Barta's bound for the XXZ model on a square orthobicupola

For 16 spins 1/2, H = Σ (−SᵢˣSⱼˣ − SᵢʸSⱼʸ + SᵢᶻSⱼᶻ) over 32 bonds: the path 1–2–…–8, 1–8, 1–9, 1–13, 2–9, 2–13, 3–10, 3–14, 4–10, 4–14, 5–11, 5–15, 6–11, 6–15, 7–12, 7–16, 8–12, 8–16, 9–10, 9–12, 10–11, 11–12, 13–14, 13–16, 14–15, 15–16. Bound the lowest energy E with total Sᶻ = 0, and the step from E to the lowest energy with Sᶻ = 1.

Bounds are rounded outwards (lower ones down, upper ones up) unless marked “about”. Errors and the step's range come from the printed bounds.

Every exchange element is −1/2, though the graph has odd loops, so E ≥ min Hψ/ψ for any ψ > 0 on the 12,870 configurations with 8 spins down. If a counts antiparallel bonds, ψ = 1 has Hψ/ψ = 8 − a. As a is at most 28 and averages 32×2×8×8/(16×15) = 256/15, −20 ≤ E ≤ −9.066.

Take ψ = tᵃ with t = 1.23. Exchanging an antiparallel bond's spins adds −½t^(the change in a) to the diagonal energy. The worst configuration at each a:
a | configurations | down spins of the worst | Hψ/ψ
28 | 2 | {3,4,7,8,9,11,13,15} | −6 − ½(4t⁻² + 16t⁻⁴ + 8t⁻⁶) ≥ −11.973
26 | 8 | {1,3,4,7,9,11,13,15} | −5 − ½(t² + 5t⁻² + 18t⁻⁴ + 2t⁻⁶) ≥ −11.630
24 | 80 | {1,3,5,7,10,12,13,15} | −4 − ½(24t⁻²) ≥ −11.932
22 | 588 | {3…9,13} | −3 − ½(4t² + 4 + 6t⁻² + 8t⁻⁴) ≥ −11.757
20 | 2196 | {1,4,6,7,9,11,13,14} | −2 − ½(5t² + 6 + 9t⁻²) ≥ −11.757
18 | 3872 | {2,3,5,7,11,12,13,14} | −1 − ½(9t² + 6 + 3t⁻²) ≥ −11.800
16 | 3534 | {1…8} | −½(16t²) ≥ −12.104
14 | 1840 | {1,2,5,6,9,11,13,14} | 1 − ½(2t⁶ + 2t⁴ + 5t² + 4 + t⁻²) ≥ −10.865
12 | 562 | {1,2,5,6,9,11,13,15} | 2 − ½(4t⁶ + 8t²) ≥ −10.978
10 | 184 | {2,3,4,5,9,10,11,12} | 3 − ½(8t⁴ + 2t²) ≥ −7.669
6 | 4 | {1,2,3,4,9,10,13,14} | 5 − ½(6t⁶) ≥ −5.389
So E ≥ −12.104. Raising t worsens the row a = 16, and lowering it a = 28. Numerically, those values of a hold 5.4% and 2.2% of the true state's weight.

For comparison, H is half the sum of the stars of 4 bonds around every site, with the minima −(4 + 2)/4, so E ≥ ½(−16×1.5) = −12.

The eigenvector certifies −10.92374 ≤ E ≤ −10.92373. Barta's and Rayleigh's bounds, each optimized, with parameters counted after symmetry and errors relative to that upper end:
  tᵃ (1 parameter): −12.038 (10%) and −10.792 (1.2%)
  a factor per bond (4 parameters): −11.931 (9.2%) and −10.804 (1.1%)
  + pairs at distance 2 (9 parameters): −11.825 (8.3%) and −10.879 (0.41%)
  + all pairs (13 parameters, 0.1 s): −11.520 (5.5%) and −10.893 (0.28%)
Rayleigh's best t is about 1.298, and at its unrounded value Barta's bound is about −14.3.

With 7 spins down, such functions give [−11.033, −10.546]. So by them alone the step lies between −11.033 + 10.893 = −0.14 and −10.546 + 11.52 = 0.974, which doesn't even show its sign. That sector's eigenvector certifies [−10.56531, −10.56530], and the two eigenvectors narrow the difference to [0.35842, 0.35844].